Casimir bounds for spins 3/2 on a triakis tetrahedron

All 8 sites have spin s = 3/2. H = Σ J Sᵢ·Sⱼ over 18 bonds:
J = 4 on 1–2, 1–4, 2–4, 2–6, 2–7, 2–8, 3–4, 3–6, 4–6, 4–7, 5–6, 5–7, 6–7, 7–8
J = 1 on 1–7, 2–3, 4–5, 6–8
Bound E₀, the lowest of its 65,536 energies, by splitting H into solvable pieces.

Bounds are rounded outwards (lower ones down, upper ones up). Gaps, the slack and its shares come from the printed numbers.

If H is a sum of pieces, E₀ is at least the sum of their lowest eigenvalues. S(A) sums the spins on the sites A, so S(A)² = Σ s(s+1) + 2Σ Sᵢ·Sⱼ. Two such spins of sizes a and b, coupled to c (written a ⊗ b → c), have S(A)·S(B) = [c(c+1) − a(a+1) − b(b+1)]/2. Images are under the 4 symmetries generated by (1 3 5 8)(2 4 6 7).

Minimizing each bond, E₀ ≥ −14×4×(3/2)×(3/2 + 1) − 4×(3/2)×(3/2 + 1) = −225. That would need S₂·S(1,3,4,6,7,8) = −6×3.75 = −22.5, below its minimum −15.

A star is a site with some of its neighbours. A linear program shares the couplings among stars:
  S₂·S(1,4,7,8) ≥ −(3/2)×(6 + 1) = −10.5; likewise S₄·S(1,2,3,6), S₆·S(3,4,5,7) and S₇·S(2,5,6,8)
  2 S₂·S(1,6,7,8) ≥ −2×(3/2)×(6 + 1) = −21; likewise S₄·S(1,2,3,7), S₆·S(2,3,4,5) and S₇·S(4,5,6,8)
  S₂·S(1,3,8) ≥ −(3/2)×(9/2 + 1) = −8.25; likewise S₄·S(1,3,5), S₆·S(3,5,8) and S₇·S(1,5,8)
Pairs in several pieces get their full J: 2 + 2×1 = 4 on 1–2, 1–4, 2–4; 2×2 = 4 on 2–6 (and pairs equivalent by symmetry). So E₀ ≥ −4×10.5 − 4×21 − 4×8.25 = −159. No weights do better: ⟨Sᵢ·Sⱼ⟩ = −2.25 on 1–2, 1–7, 2–3, 2–4, 2–6, 2–7, 3–4, 4–5, 4–6, 4–7, 5–6, 6–7, 6–8, 7–8; −3.75 on 1–4, 2–8, 3–6, 5–7 obeys all such inequalities at this energy. But it makes S(1,2,4,7)² = 15 + 2×(−5×2.25 − 3.75) = −15, below its minimum 0.

Adding triangles and tetrahedra:
  0.5 S(1,2,4,7)² ≥ 0; likewise S(2,3,4,6)², S(2,6,7,8)² and S(4,5,6,7)²
  S₂·S(1,6,8) ≥ −(3/2)×(9/2 + 1) = −8.25; likewise S₄·S(1,3,7), S₆·S(2,3,5) and S₇·S(4,5,8)
  S(1,2,4)² ≥ (1/2)×(3/2) = 0.75; likewise S(2,7,8)², S(3,4,6)² and S(5,6,7)²
Pairs in several pieces get their full J: 2 + 2×1 = 4 on 1–2, 1–4, 2–4; 4×1 = 4 on 2–6 (and pairs equivalent by symmetry). Subtract the squares' s(s+1) terms, 20×3.75 = 75. So E₀ ≥ −4×8.25 + 4×0.75 − 75 = −105. Bicliques such as S(2,4)·S(1,3,6,7) gain nothing.

S(A)², S(B)² and S(A)·S(B) commute, so mixed pieces are solvable too, bonded or not:
  1.4 S₂·S(1,4,6,7,8) + 0.3 S(1,4,6,7,8)² is least at 3/2 ⊗ 7/2 → 2: 1.4×(−6.75) + 0.3×15.75 = −4.725 [4 images]
  0.6 S(1,4)·S(2,3) + 0.6 S(1,4)² + 0.1 S(2,3)² is least at 2 ⊗ 3 → 1: 0.6×(−8) + 0.6×6 + 0.1×12 = 0 [4 images]
  −0.6 S(1,4)·S(6,8) + 0.4 S(1,4)² + 0.1 S(6,8)² is least at 2 ⊗ 3 → 5: −0.6×6 + 0.4×6 + 0.1×12 = 0 [4 images]
  −0.6 S₁·S(7,8) + 0.4 S(7,8)² is least at 3/2 ⊗ 1 → 5/2: −0.6×1.5 + 0.4×2 = −0.1 [4 images]
Pairs in several pieces get their full J: 1.4 + 0.8 + 3×0.6 = 4 on 1–2; 2×0.6 − 2×0.6 = 0 on 1–3, 1–6; 1.4 + 1.2 + 0.8 + 0.6 = 4 on 1–4; 2×0.6 + 2×0.2 − 0.6 = 1 on 1–7; 2×1.4 + 3×0.6 − 0.6 = 4 on 2–4; 2×1.4 + 2×0.6 = 4 on 2–6 (and pairs equivalent by symmetry). Subtract the squares' s(s+1) terms, 18.8×3.75 = 70.5. So E₀ ≥ −4×4.725 − 4×0.1 − 70.5 = −89.8.

Any state's mean energy bounds E₀ from above. A collinear state with 2, 3, 5, 7 down frustrates 1–4, 2–3, 2–7, 4–6, 5–7, 6–8 and gives −10×9 − 2×2.25 + 2×2.25 + 4×9 = −54. In a coupled state Sᵢ acts as gᵢS(A) (projection theorem), with g = 1 at first. Joining A to B adds the energy K times the product S(A)·S(B), where K = Σ J gᵢgⱼ over the bonds between them:
  Align S(1,6) to 3: g = 1/2.
  Align S(2,3) to 3: g = 1/2, inner bonds 1×2.25 = 2.25.
  Align S(4,8) to 3: g = 1/2.
  S(4,8) with S₇, 3 ⊗ 3/2 → 3/2: product (3.75 − 12 − 3.75)/2 = −6, K = 2×4×(1/2) = 4, energy −24; g scales by (12 − 6)/3.75 = 8/5 and −3/5.
  S(1,6) with S₅, 3 ⊗ 3/2 → 3/2: product (3.75 − 12 − 3.75)/2 = −6, K = 4×(1/2) = 2, energy −12; g scales by (12 − 6)/3.75 = 8/5 and −3/5.
  S(1,5,6) with S(4,7,8), 3/2 ⊗ 3/2 → 3: product (12 − 3.75 − 3.75)/2 = 2.25, K = 2×4×(4/5)×(4/5) + 2×1×(−3/5)×(4/5) + 4×(−3/5)×(−3/5) + 4×(−3/5)×(4/5) + 1×(4/5)×(4/5) = 4.32, energy 9.72; g scales by 1/2 and 1/2.
  S(1,4…8) with S(2,3), 3 ⊗ 3 → 0: product (0 − 12 − 12)/2 = −12, K = 6×4×(2/5)×(1/2) + 4×(−3/10)×(1/2) = 4.2, energy −50.4.
So E₀ ≤ 2.25 − 24 − 12 + 9.72 − 50.4 = −74.43, with S = 0.

method | certified E₀ | relative gap to −82.723
18 bonds | ≥ −225.000 | 172%
+ 244 stars | ≥ −159.000 | 92%
+ 21 triangles and tetrahedra | ≥ −105.000 | 27%
+ 67 bicliques | ≥ −105.000 | 27%
16 pieces as above | ≥ −89.800 | 8.6%
best mixed pieces found (<0.1 s) | ≥ −89.441 | 8.1%
SDP, ⟨O†O⟩ ≥ 0 for O linear in the spins (8 moments, <0.1 s) | ≥ −105.001 | 27%
SDP, O quadratic (116 moments, <0.1 s) | ≥ −84.505 | 2.2%
collinear | ≤ −54.000 | 35%
coupled | ≤ −74.430 | 10%
matrix-product state (44 multiplets kept, S = 0, 0.7 s) | ≤ −82.723 | 0

Uncertified ⟨Sᵢ·Sⱼ⟩, averaged over images, in the matrix-product state (coupled state in brackets): −2.40 (−2.70) on 1–2, −1.82 (−0.64) on 1–4, 1.32 (0.38) on 1–7, −0.04 (−0.06) on 2–4, −2.48 (−2.70) on 2–6. The last split's slack, −82.723 + 89.8 = 7.077, divides among its pieces by how far their means in that state (from unrounded correlations) exceed their minima:
piece | mean | minimum | share with images
−0.6 S(1,4)·S(6,8) + 0.4 S(1,4)² + 0.1 S(6,8)² | 0.546 | 0 | 31%
−0.6 S₁·S(7,8) + 0.4 S(7,8)² | 0.31 | −0.1 | 23%
1.4 S₂·S(1,4,6,7,8) + 0.3 S(1,4,6,7,8)² | −4.32 | −4.725 | 23%
0.6 S(1,4)·S(2,3) + 0.6 S(1,4)² + 0.1 S(2,3)² | 0.404 | 0 | 23%